Building the Kantorovich potential of six electrons on 9 sites of a simple cubic lattice

A finite lattice model has six electrons, at most two per site. The sites are A (0,0,0), B (0,0,1), C (0,1,1), D (0,1,2), E (0,2,2), F (1,2,2), G (1,3,2), H (1,2,3), J (1,2,4). The Coulomb pair energy 60/r is rounded to w = 60, 42, 35, 30, 27, 24, 21, 20, 18, 16, 13 at squared distances r² = 1, 2, 3, 4, 5, 6, 8, 9, 11, 14, 21. A pair on one site has w = 90. The mean occupations are ρ = A 0.1, B 0.2, C 0.3, D 0.4, E 0.6, F 1.6, G 0.6, H 0.9, J 1.3. A plan is a mixture of configurations (lists of occupied sites) with these means, and V is the least mean repulsion of any plan. No quantum state with these occupations has less.

The pair energies are
   A  B  C  D  E  F  G  H  J
A 90 60 42 27 21 20 16 16 13
B    90 60 42 27 24 18 20 16
C       90 60 42 35 24 24 18
D          90 60 42 27 35 24
E             90 60 42 42 27
F                90 60 60 30
G                   90 42 27
H                      90 60
J                         90

Given any potential u on the sites, call a configuration's repulsion minus its sum of u its net energy. If c is the lowest of the 1554 net energies, averaging gives V ≥ c + Σ u_i ρ_i. Start from the potential of ρ less the one unit of charge nearest the site (its own first), rounded: u = A 86, B 104, C 141, D 175, E 214, F 253, G 193, H 245, J 181. The lowest is AEFGHJ, with c = 536 − 86 − 214 − 253 − 193 − 245 − 181 = −636, so V ≥ −636 + 1246.5 = 610.5.

If every lowest configuration has at most k electrons in a set S, but ρ(S) > k, raising u on S by δ gains δ(ρ(S) − k), until a fuller configuration ties. Each step scans many sets for an S with a large gain. It lists the configurations that are lowest, then one that ties with them soonest and its present net energy.
1. S = FJ has ρ = 2.9 but gets 2 from AEFGHJ. ADFFHJ has 3 there, at 569 − 86 − 175 − 253 − 253 − 245 − 181 = −624, so δ = 12. Now u = (86, 104, 141, 175, 214, 265, 193, 245, 193), c = −660, V ≥ 621.3.
2. S = HJ has ρ = 2.2 but gets 2 from ADFFHJ, AEFGHJ. CFFHJJ has 3 there, at 670 − 141 − 265 − 265 − 245 − 193 − 193 = −632, so δ = 28. Now u = (86, 104, 141, 175, 214, 265, 193, 273, 221), c = −716, V ≥ 626.9.
3. S = FG has ρ = 2.2 but gets 2 from ADFFHJ, AEFGHJ, CFFHJJ. DFFGJJ has 3 there, at 633 − 175 − 265 − 265 − 193 − 221 − 221 = −707, so δ = 9. Now u = (86, 104, 141, 175, 214, 274, 202, 273, 221), c = −734, V ≥ 628.7.
4. S = CDEFGH has ρ = 4.4 but gets 4 from ADFFHJ, AEFGHJ, CFFHJJ, DFFGJJ. CEFGHJ has 5 there, at 593 − 141 − 214 − 274 − 202 − 273 − 221 = −732, so δ = 2. Now u = (86, 104, 143, 177, 216, 276, 204, 275, 221), c = −742, V ≥ 629.5.
5. S = DEHJ has ρ = 3.2 but gets 3 from ADFFHJ, AEFGHJ, CEFGHJ, CFFHJJ, DFFGJJ. DFFHJJ has 4 there, at 707 − 177 − 276 − 276 − 275 − 221 − 221 = −739, so δ = 3. Now u = (86, 104, 143, 180, 219, 276, 204, 278, 224), c = −751, V ≥ 630.1.
6. S = BEF has ρ = 2.4 but gets 2 from ADFFHJ, AEFGHJ, CEFGHJ, CFFHJJ, DFFGJJ, DFFHJJ. AEFFHJ has 3 there, at 609 − 86 − 219 − 276 − 276 − 278 − 224 = −750, so δ = 1. Now u = (86, 105, 143, 180, 220, 277, 204, 278, 224), c = −753, V ≥ 630.5.
7. S = FGH has ρ = 3.1 but gets 3 from ADFFHJ, AEFFHJ, AEFGHJ, BEFGHJ, CEFGHJ, CFFHJJ, DFFGJJ, DFFHJJ. DFFGHJ has 4 there, at 689 − 180 − 277 − 277 − 204 − 278 − 224 = −751, so δ = 2. Now u = (86, 105, 143, 180, 220, 279, 206, 280, 224), c = −759, V ≥ 630.7.
8. S = BCDEF has ρ = 3.1 but gets at most 3 from ADFFHJ, AEFFHJ, AEFGHJ, BEFGHJ, CEFGHJ, CFFHJJ, DFFGHJ, DFFGJJ, DFFHJJ. BEFFHJ has 4 there, at 630 − 105 − 220 − 279 − 279 − 280 − 224 = −757, so δ = 2. Now u = (86, 107, 145, 182, 222, 281, 206, 280, 224), c = −765, V ≥ 630.9.

The lowest configurations can now be mixed into ρ, and such a plan attains the bound:
probability | configuration | repulsion | sum of u
0.3 | CEFGHJ | 593 | 1358
0.2 | DFFHJJ | 707 | 1472
0.1 | AEFFHJ | 609 | 1374
0.1 | BEFFHJ | 630 | 1395
0.1 | BEFGHJ | 555 | 1320
0.1 | DFFGHJ | 689 | 1454
0.1 | DFFGJJ | 633 | 1398
Hence V = 0.3·593 + 0.2·707 + 0.1·609 + 0.1·630 + 0.1·555 + 0.1·689 + 0.1·633 = 630.9, which is 241.61 below the mean field, ½Σ_ij w_ij ρ_i ρ_j = 872.51. Relative to that 241.61, the gap was 8.4% initially, 1.7% after step 2, 0.58% after step 4, 0.17% after step 6 and 0.083% after step 7.